He₄⁷⁺ as a chain of two pairs: a lower bound from the local energy, built term by term

An electron moves around these fixed nuclei, with positions (x, y, z) in bohr:
  1: charge 2 at (0, 0, −2.45)
  2: charge 2 at (0, 0, −1.05)
  3: charge 2 at (0, 0, 1.05)
  4: charge 2 at (0, 0, 2.45)
E is the ground-state energy. In atomic units, without the constant repulsion between the nuclei, H = −∇²/2 + V, where V is the sum over the nuclei of −(charge)/(distance from the nucleus). Write Δ for ∇².
A variational calculation with many Gaussians gives E ≈ −5.140 (computed). The task is to prove a lower bound without a basis set.

Terms that are alike share a coefficient, and are written as sums:
  Σ is over all the nuclei
  Σ_A is over nuclei 1 and 4
  Σ_B is over nuclei 2 and 3
  Σ_K is over the pairs (1, 2) and (4, 3), 1.4 apart
  Σ_L is over the pair (2, 3), 2.1 apart
Inside a sum, a is the electron's distance from the first nucleus and b from the second. So |∇a| = 1 and Δa = 2/a, and c = ∇a·∇b is the cosine of the angle between the directions to the two nuclei. Also r² = x² + y² + z².

The local energy of φ = exp(−S) is
  W = Hφ/φ = V + ΔS/2 − |∇S|²/2.
For any state ψ, integration by parts gives ⟨ψ|H − W|ψ⟩ = ∫|∇ψ − ψ∇φ/φ|²/2 ≥ 0, so E ≥ inf W (Barta's inequality). Here S must be finite inside the region. It may have cusps, but no kink across a surface, which would add a delta function to W. W is concave in the coefficients of S, so optimizing them is a convex problem with one constraint for each configuration, and only a few constraints are active. Adding a multiple of f to S changes W at the rate Δf/2 − ∇S·∇f. It can raise the best bound by at most its coefficient times the sum of these rates, weighted by the active constraints' Lagrange multipliers. Limits are for ε → 0⁺. Where W diverges, the constraint is that its leading coefficient is not negative, and the rates are those of that coefficient. The rates use the printed coefficients. Multipliers and optimized values are only computed. The multipliers add up to 1, apart from those where W diverges, and negligible ones are left out. “Proved” means that W ≥ the bound was verified for all configurations by interval arithmetic on boxes, with 1/r as a coordinate far away, and with each pole bounded through its coefficient. Proved bounds are rounded down, and the gaps and their percentages come from the bounds and E as printed.

Start with S = α Σ_A(a) + β Σ_B(a), a product of orbitals on all the nuclei. W's poles at the nuclei must not be negative, so α ≥ 2 and β ≥ 2. But far away all the ∇a are parallel, so |∇S|² tends to at least 64, and the best bound is only −32. S needs each cusp only near its own nucleus.

Each new term comes from a scan of simple ones, with additive constants sized from the variational calculation. Every candidate in turn is added, with all the coefficients roughly optimized, and one is picked by how close its bound comes to the computed E, with a penalty for a long formula. The other candidates shown are sampled afterwards, favouring those that gain, but leaving out any that beat it or nearly tie. Pairs of the candidates shown are tried too, though some may be skipped. A pair is kept only if it looks clearly better than those tried that include the term picked and have no tiny coefficient. The search also tries dropping a term that it added earlier, or changing any additive constant in it. These tries are reported only when they are adopted.

Round 1. About 120 candidates are tried for a term γf, including these:
  f = Σ_A(a²/(0.5 + a)), Δf = Σ_A(6/(0.5 + a) − 6a/(0.5 + a)² + 2a²/(0.5 + a)³).
  f = ln(0.5 Σ_A(exp(−1.5a)) + Σ_B(exp(−1.5a))).
  f = Σ_L(ln(1 + (a − b)²)), Δf = Σ_L(4(a − b)/(a(1 + (a − b)²)) − 4(a − b)/(b(1 + (a − b)²)) + 4(1 − c)/(1 + (a − b)²) + 8(a − b)²(c − 1)/(1 + (a − b)²)²).
  f = Σ_A(a²/(2 + a)), Δf = Σ_A(6/(2 + a) − 6a/(2 + a)² + 2a²/(2 + a)³).
With all the coefficients optimized again:
  f | best γ | bound
  Σ_A(a²/(0.5 + a)) | −14 | −11.65
  ln(0.5 Σ_A(exp(−1.5a)) + Σ_B(exp(−1.5a))) | −1.5 | −5.23
  Σ_L(ln(1 + (a − b)²)) | −2.1 | −12.14
  Σ_A(a²/(2 + a)) | −7.8 | −7.33
Keep ln(0.5 Σ_A(exp(−1.5a)) + Σ_B(exp(−1.5a))), so that S = α Σ_A(a) + β Σ_B(a) + γ ln(0.5 Σ_A(exp(−1.5a)) + Σ_B(exp(−1.5a))).
With γ = −1.52, β = −0.05 and α = 0.27, E ≥ −5.234 is proved, which leaves a gap of 0.094 to the computed E.
At the optimum, the active constraints are:
  (1) (0.44, 0, 1.1), 0.44 from nucleus 3: multiplier 0.97
  (2) (0, 0, 2.8), 0.35 from nucleus 4: multiplier 0.03

Round 2. About 110 candidates are tried for a term δf, including these:
  f = Σ_A(ln(2 + a)), Δf = Σ_A(2/(a(2 + a)) − 1/(2 + a)²).
  f = ln(Σ(1/(3 + a)²)), for which, with m for the sum, ∇m = Σ((−2/(3 + a)³)∇a), Δm = Σ(6/(3 + a)⁴ − 4/(a(3 + a)³)) and Δf = Δm/m − |∇m|²/m².
  f = Σ_K(ln(0.5 + (a − b)²)), Δf = Σ_K(4(a − b)/(a(0.5 + (a − b)²)) − 4(a − b)/(b(0.5 + (a − b)²)) + 4(1 − c)/(0.5 + (a − b)²) + 8(a − b)²(c − 1)/(0.5 + (a − b)²)²).
  f = Σ_K((a − b)²), Δf = Σ_K(12 − 4a/b − 4b/a − 4c).
  f = ln(Σ(exp(−a))), for which, with m for the sum, ∇m = Σ((−exp(−a))∇a), Δm = Σ((1 − 2/a) exp(−a)) and Δf = Δm/m − |∇m|²/m².
  f = Σ_K(ln(0.1 + (a − b)²)), Δf = Σ_K(4(a − b)/(a(0.1 + (a − b)²)) − 4(a − b)/(b(0.1 + (a − b)²)) + 4(1 − c)/(0.1 + (a − b)²) + 8(a − b)²(c − 1)/(0.1 + (a − b)²)²).
With all the coefficients optimized again:
  f | rates at (1), (2) | weighted sum | best δ | bound
  Σ_A(ln(2 + a)) | −0.024, −0.39 | −0.035 | −0.91 | −5.200
  ln(Σ(1/(3 + a)²)) | 0.068, 0.41 | 0.078 | 0.58 | −5.205
  Σ_K(ln(0.5 + (a − b)²)) | −0.41, −2.7 | −0.48 | −0.0090 | −5.229
  Σ_K((a − b)²) | 1.5, −6.6 | 1.3 | 0.0087 | −5.225
  ln(Σ(exp(−a))) | 0.079, 0.38 | 0.088 | 0.27 | −5.213
  Σ_K(ln(0.1 + (a − b)²)) | −1.3, −3.2 | −1.4 | −0.0018 | −5.230
Keep Σ_A(ln(2 + a)), so that S = α Σ_A(a) + β Σ_B(a) + γ ln(0.5 Σ_A(exp(−1.5a)) + Σ_B(exp(−1.5a))) + δ Σ_A(ln(2 + a)).
With δ = −0.9, γ = −1.6, β = −0.16 and α = 0.57, E ≥ −5.202 is proved, which leaves a gap of 0.062.
At the optimum, the active constraints are:
  (1) (0.52, 0, 1.3), 0.58 from nucleus 3: multiplier 0.86
  (2) (0, 0, 0.86), 0.19 from nucleus 3: multiplier 0.13
  (3) (0.1/ε, 0, 1/ε), far away: multiplier 0.01

Round 3. About 110 candidates are tried for a term ηf, including these:
  f = ln(Σ(1/(2 + a²))), for which, with m for the sum, ∇m = Σ((−2a/(2 + a²)²)∇a), Δm = Σ(8a²/(2 + a²)³ − 6/(2 + a²)²) and Δf = Δm/m − |∇m|²/m².
  f = Σ_K(ln(a + b)), Δf = Σ_K(2/(a(a + b)) + 2/(b(a + b)) − 2(1 + c)/(a + b)²).
  f = Σ_L((a − b)⁴), Δf = Σ_L(8(a − b)³/a − 8(a − b)³/b + 24(1 − c)(a − b)²).
  f = Σ_B(1/(1 + a²)), Δf = Σ_B(8a²/(1 + a²)³ − 6/(1 + a²)²).
  f = Σ_L(ln(0.5 + (a − b)²)), Δf = Σ_L(4(a − b)/(a(0.5 + (a − b)²)) − 4(a − b)/(b(0.5 + (a − b)²)) + 4(1 − c)/(0.5 + (a − b)²) + 8(a − b)²(c − 1)/(0.5 + (a − b)²)²).
  f = Σ_L(1/(a + b)), Δf = Σ_L(−2/(a(a + b)²) − 2/(b(a + b)²) + 4(1 + c)/(a + b)³).
  f = Σ_A(1/(1 + a²)), Δf = Σ_A(8a²/(1 + a²)³ − 6/(1 + a²)²).
With all the coefficients optimized again:
  f | rates at (1), (2), (3) | weighted sum | best η | bound
  ln(Σ(1/(2 + a²))) | −0.022, −0.61, 0 | −0.098 | −0.073 | −5.195
  Σ_K(ln(a + b)) | −0.36, 1.3, 0 | −0.14 | −0.082 | −5.191
  Σ_L((a − b)⁴) | 7.5, 55, 0 | 14 | 0.00076 | −5.194
  Σ_B(1/(1 + a²)) | 0.26, −2.3, 0 | −0.075 | −0.016 | −5.199
  Σ_L(ln(0.5 + (a − b)²)) | −0.45, −1.6, 0 | −0.60 | −0.027 | −5.186
  Σ_L(1/(a + b)) | 0.209, −1.31, 0 | 0.0094 | no gain (meaning under about 1% of what is left to gain)
  Σ_A(1/(1 + a²)) | 0.050, 0.41, 0 | 0.096 | 0.093 | −5.191
Keep Σ_L(ln(0.5 + (a − b)²)), so that S = α Σ_A(a) + β Σ_B(a) + γ ln(0.5 Σ_A(exp(−1.5a)) + Σ_B(exp(−1.5a))) + δ Σ_A(ln(2 + a)) + η Σ_L(ln(0.5 + (a − b)²)).
With η = −0.027, δ = −0.9, γ = −1.574, β = −0.148 and α = 0.578, E ≥ −5.188 is proved, which leaves a gap of 0.048.
At the optimum, the active constraints are:
  (1) (0.57, 0, 1.31), 0.63 from nucleus 3: multiplier 0.62
  (2) (0, 0, 0.74), 0.31 from nucleus 3: multiplier 0.26
  (3) (0, 0, 2.7), 0.25 from nucleus 4: multiplier 0.09
  (4) (0, 0, 0), 1.1 from nuclei 2 and 3: multiplier 0.02
  (5) (0.1/ε, 0, 1/ε), far away: multiplier 0.01

Round 4. About 110 candidates are tried for a term ζf, including these:
  f = Σ_L(ab/(0.5 + a + b)), Δf = Σ_L(2a/(b(0.5 + a + b)) + 2b/(a(0.5 + a + b)) + 2c/(0.5 + a + b) − 2a(2 + c)/(0.5 + a + b)² − 2b(2 + c)/(0.5 + a + b)² + 4ab(1 + c)/(0.5 + a + b)³).
  f = Σ_A(√(1 + a²)), Δf = Σ_A(3/√(1 + a²) − a²/((1 + a²)√(1 + a²))).
  f = Σ_K(1/(1 + ab)), Δf = Σ_K(−2a/(b(1 + ab)²) − 2b/(a(1 + ab)²) − 2c/(1 + ab)² + 2a²/(1 + ab)³ + 2b²/(1 + ab)³ + 4abc/(1 + ab)³).
  f = Σ_K(1/(a + b)), Δf = Σ_K(−2/(a(a + b)²) − 2/(b(a + b)²) + 4(1 + c)/(a + b)³).
  f = ln(1.5 Σ_A(exp(−1.5a)) + Σ_B(exp(−1.5a))).
  f = Σ_L(ln(a² + b²)), Δf = Σ_L(12/(a² + b²) − 4a²/(a² + b²)² − 4b²/(a² + b²)² − 8abc/(a² + b²)²).
  f = ln(Σ(1/(1 + a))), for which, with m for the sum, ∇m = Σ((−1/(1 + a)²)∇a), Δm = Σ(2/(1 + a)³ − 2/(a(1 + a)²)) and Δf = Δm/m − |∇m|²/m².
With all the coefficients optimized again:
  f | rates at (1), (2), (3), (4), (5) | weighted sum | best ζ | bound
  Σ_L(ab/(0.5 + a + b)) | −0.35, 0.52, −1.2, 0.074, −1.6 | −0.20 | −0.016 | −5.184
  Σ_A(√(1 + a²)) | −0.0973, 1.05, −1.68, 0.810, −6.44 | 0.013 | no gain
  Σ_K(1/(1 + ab)) | 0.48, −0.29, 0.022, −0.052, 0 | 0.22 | 0.0094 | −5.184
  Σ_K(1/(a + b)) | 0.35, 0.32, 0.87, −0.036, 0 | 0.38 | 0.055 | −5.177
  ln(1.5 Σ_A(exp(−1.5a)) + Σ_B(exp(−1.5a))) | 0.74, −1.2, −1.6, −0.18, 4.8 | 0.047 | no gain
  Σ_L(ln(a² + b²)) | −0.59, 3.1, −1.6, 2.7, 0 | 0.35 | 0.011 | −5.184
  ln(Σ(1/(1 + a))) | 0.27, −0.33, −0.012, −0.15, 0 | 0.078 | 0.047 | −5.183
Keep Σ_K(1/(a + b)), so that S = α Σ_A(a) + β Σ_B(a) + γ ln(0.5 Σ_A(exp(−1.5a)) + Σ_B(exp(−1.5a))) + δ Σ_A(ln(2 + a)) + η Σ_L(ln(0.5 + (a − b)²)) + ζ Σ_K(1/(a + b)).
With ζ = 0.06, η = −0.024, δ = −0.8, γ = −1.598, β = −0.155 and α = 0.558, E ≥ −5.178 is proved, which leaves a gap of 0.038.

Round 5. About 100 candidates are tried for a term κf, including these:
  f = z²/√(1 + r²), Δf = −7z²/((1 + r²)√(1 + r²)) + 3r²z²/((1 + r²)²√(1 + r²)) + 2/√(1 + r²).
  f = 1/Σ(a), for which, with m for the sum, ∇m = Σ((1)∇a), Δm = Σ(2/a) and Δf = 2|∇m|²/m³ − Δm/m².
  f = Σ_L(ln(0.1 + ab)), Δf = Σ_L(2a/(b(0.1 + ab)) + 2b/(a(0.1 + ab)) + 2c/(0.1 + ab) − a²/(0.1 + ab)² − b²/(0.1 + ab)² − 2abc/(0.1 + ab)²).
  f = ln(Σ(1/(0.2 + a²))), for which, with m for the sum, ∇m = Σ((−2a/(0.2 + a²)²)∇a), Δm = Σ(8a²/(0.2 + a²)³ − 6/(0.2 + a²)²) and Δf = Δm/m − |∇m|²/m².
  f = Σ_K(b/(2 + a)), Δf = Σ_K(2/(b(2 + a)) − 2b/(a(2 + a)²) − 2c/(2 + a)² + 2b/(2 + a)³).
  f = z²/√(0.5 + r²), Δf = −7z²/((0.5 + r²)√(0.5 + r²)) + 3r²z²/((0.5 + r²)²√(0.5 + r²)) + 2/√(0.5 + r²).
  f = Σ_K(a/(0.2 + b)), Δf = Σ_K(2/(a(0.2 + b)) − 2a/(b(0.2 + b)²) − 2c/(0.2 + b)² + 2a/(0.2 + b)³).
With all the coefficients optimized again:
  f | best κ | bound
  z²/√(1 + r²) | −0.016 | −5.176
  1/Σ(a) | no gain
  Σ_L(ln(0.1 + ab)) | 0.0013 | −5.174
  ln(Σ(1/(0.2 + a²))) | 0.0074 | −5.171
  Σ_K(b/(2 + a)) | 0.079 | −5.175
  z²/√(0.5 + r²) | −0.010 | −5.177
  Σ_K(a/(0.2 + b)) | −0.00051 | −5.174
Keep ln(Σ(1/(0.2 + a²))), so that S = α Σ_A(a) + β Σ_B(a) + γ ln(0.5 Σ_A(exp(−1.5a)) + Σ_B(exp(−1.5a))) + δ Σ_A(ln(2 + a)) + η Σ_L(ln(0.5 + (a − b)²)) + ζ Σ_K(1/(a + b)) + κ ln(Σ(1/(0.2 + a²))).
With κ = 0.007, ζ = 0.07, η = −0.027, δ = −0.64, γ = −1.583, β = −0.131 and α = 0.5105, E ≥ −5.173 is proved, which leaves a gap of 0.033.
At the optimum, the active constraints are:
  (1) (0.57, 0, 1.24), 0.60 from nucleus 3: multiplier 0.45
  (2) (0.31, 0, 0.97), 0.32 from nucleus 3: multiplier 0.25
  (3) (0, 0, 2), 0.45 from nucleus 4: multiplier 0.13
  (4) (0, 0, 3.3), 0.85 from nucleus 4: multiplier 0.1
  (5) (0, 0, 0), 1.1 from nuclei 2 and 3: multiplier 0.06
  (6) (0, 0, 1.2), 0.15 from nucleus 3: multiplier 0.01

Round 6. About 100 candidates are tried for a term νf, including these:
  f = ln(1.5 Σ_A(exp(−a)) + Σ_B(exp(−a))).
  f = Σ_B(ln(1 + a²)), Δf = Σ_B(6/(1 + a²) − 4a²/(1 + a²)²).
  f = Σ_K((a − b)²).
  f = z²/(1 + r²), Δf = 2/(1 + r²) − 14z²/(1 + r²)² + 8r²z²/(1 + r²)³.
  f = ln(Σ(1/(3 + a)⁴)), for which, with m for the sum, ∇m = Σ((−4/(3 + a)⁵)∇a), Δm = Σ(20/(3 + a)⁶ − 8/(a(3 + a)⁵)) and Δf = Δm/m − |∇m|²/m².
With all the coefficients optimized again:
  f | rates at (1), (2), (3), (4), (5), (6) | weighted sum | best ν | bound
  ln(1.5 Σ_A(exp(−a)) + Σ_B(exp(−a))) | 0.42, −0.40, −1.3, 1.7, −0.31, −3.1 | 0.040 | no gain
  Σ_B(ln(1 + a²)) | −0.39, 1.8, 1.4, −3.0, 1.9, 1.3 | 0.28 | 0.011 | −5.170
  Σ_K((a − b)²) | 2.7, −2.3, 2.8, −2.2, −3.0, −1.5 | 0.59 | 0.0019 | −5.171
  z²/(1 + r²) | −0.20, −0.074, −0.39, −0.30, 1, −1.4 | −0.14 | −0.050 | −5.167
  ln(Σ(1/(3 + a)⁴)) | 0.58, −0.49, −1.1, 1.8, −0.24, −4.0 | 0.12 | 0.054 | −5.169
Keep z²/(1 + r²), so that S = α Σ_A(a) + β Σ_B(a) + γ ln(0.5 Σ_A(exp(−1.5a)) + Σ_B(exp(−1.5a))) + δ Σ_A(ln(2 + a)) + η Σ_L(ln(0.5 + (a − b)²)) + ζ Σ_K(1/(a + b)) + κ ln(Σ(1/(0.2 + a²))) + νz²/(1 + r²).
With ν = −0.05, κ = 0.009, ζ = 0.07, η = −0.022, δ = −0.6, γ = −1.573, β = −0.1145 and α = 0.49, E ≥ −5.169 is proved, which leaves a gap of 0.029.
At the optimum, the active constraints are:
  (1) (0.7, 0, 1.2), 0.72 from nucleus 3: multiplier 0.53
  (2) (0, 0, 2.1), 0.35 from nucleus 4: multiplier 0.17
  (3) (0.16, 0, 0.85), 0.26 from nucleus 3: multiplier 0.16
  (4) (0, 0, 3), 0.55 from nucleus 4: multiplier 0.11
  (5) (0, 0, 0), 1.1 from nuclei 2 and 3: multiplier 0.03
  (6) (ε, 0, 1.05), on nucleus 3: εW → β − 1.36γ − 0.855η − 0.51ζ − 2 (to three digits), multiplier 0.12

Round 7. About 100 candidates are tried for a term τf, including these:
  f = Σ_K(a/(2 + b)), Δf = Σ_K(2/(a(2 + b)) − 2a/(b(2 + b)²) − 2c/(2 + b)² + 2a/(2 + b)³).
  f = Σ_L((a − b)⁴).
  f = Σ_B(1/(0.5 + a²)), Δf = Σ_B(8a²/(0.5 + a²)³ − 6/(0.5 + a²)²).
  f = Σ_L(ln(0.1 + (a − b)²)), Δf = Σ_L(4(a − b)/(a(0.1 + (a − b)²)) − 4(a − b)/(b(0.1 + (a − b)²)) + 4(1 − c)/(0.1 + (a − b)²) + 8(a − b)²(c − 1)/(0.1 + (a − b)²)²).
  f = Σ_B(1/(1 + a²)).
With all the coefficients optimized again:
  f | rates at (1), (2), (3), (4), (5), (6) | weighted sum | best τ | bound
  Σ_K(a/(2 + b)) | 0.110, 0.858, −1.07, −0.266, −0.276, −0.350 | −0.047 | −0.080 | −5.1649
  Σ_L((a − b)⁴) | 22, −24, 57, −9.9, 0, −37 | 11 | 0.00097 | −5.1613
  Σ_B(1/(0.5 + a²)) | 2.1, −0.46, −5.0, 0.69, −0.19, 0 | 0.31 | 0.018 | −5.1636
  Σ_L(ln(0.1 + (a − b)²)) | 0.016, −0.59, −1.1, −0.25, 40, −0.93 | 0.79 | 0.0023 | −5.1662
  Σ_B(1/(1 + a²)) | 0.70, −0.42, −1.8, 0.55, −0.41, 0 | 0.060 | no gain
Keep Σ_L((a − b)⁴), so that S = α Σ_A(a) + β Σ_B(a) + γ ln(0.5 Σ_A(exp(−1.5a)) + Σ_B(exp(−1.5a))) + δ Σ_A(ln(2 + a)) + η Σ_L(ln(0.5 + (a − b)²)) + ζ Σ_K(1/(a + b)) + κ ln(Σ(1/(0.2 + a²))) + νz²/(1 + r²) + τ Σ_L((a − b)⁴).
With τ = 0.001, ν = −0.08, κ = 0.016, ζ = 0.015, η = −0.015, δ = −0.8, γ = −1.605, β = −0.1392 and α = 0.5365, E ≥ −5.162 is proved, which leaves a gap of 0.022.

In all, S = 0.5365 Σ_A(a) − 0.1392 Σ_B(a) − 1.605 ln(0.5 Σ_A(exp(−1.5a)) + Σ_B(exp(−1.5a))) − 0.8 Σ_A(ln(2 + a)) − 0.015 Σ_L(ln(0.5 + (a − b)²)) + 0.015 Σ_K(1/(a + b)) + 0.016 ln(Σ(1/(0.2 + a²))) − 0.08z²/(1 + r²) + 0.001 Σ_L((a − b)⁴)
gives E ≥ −5.162. The gap is 0.43% of the binding energy, −E.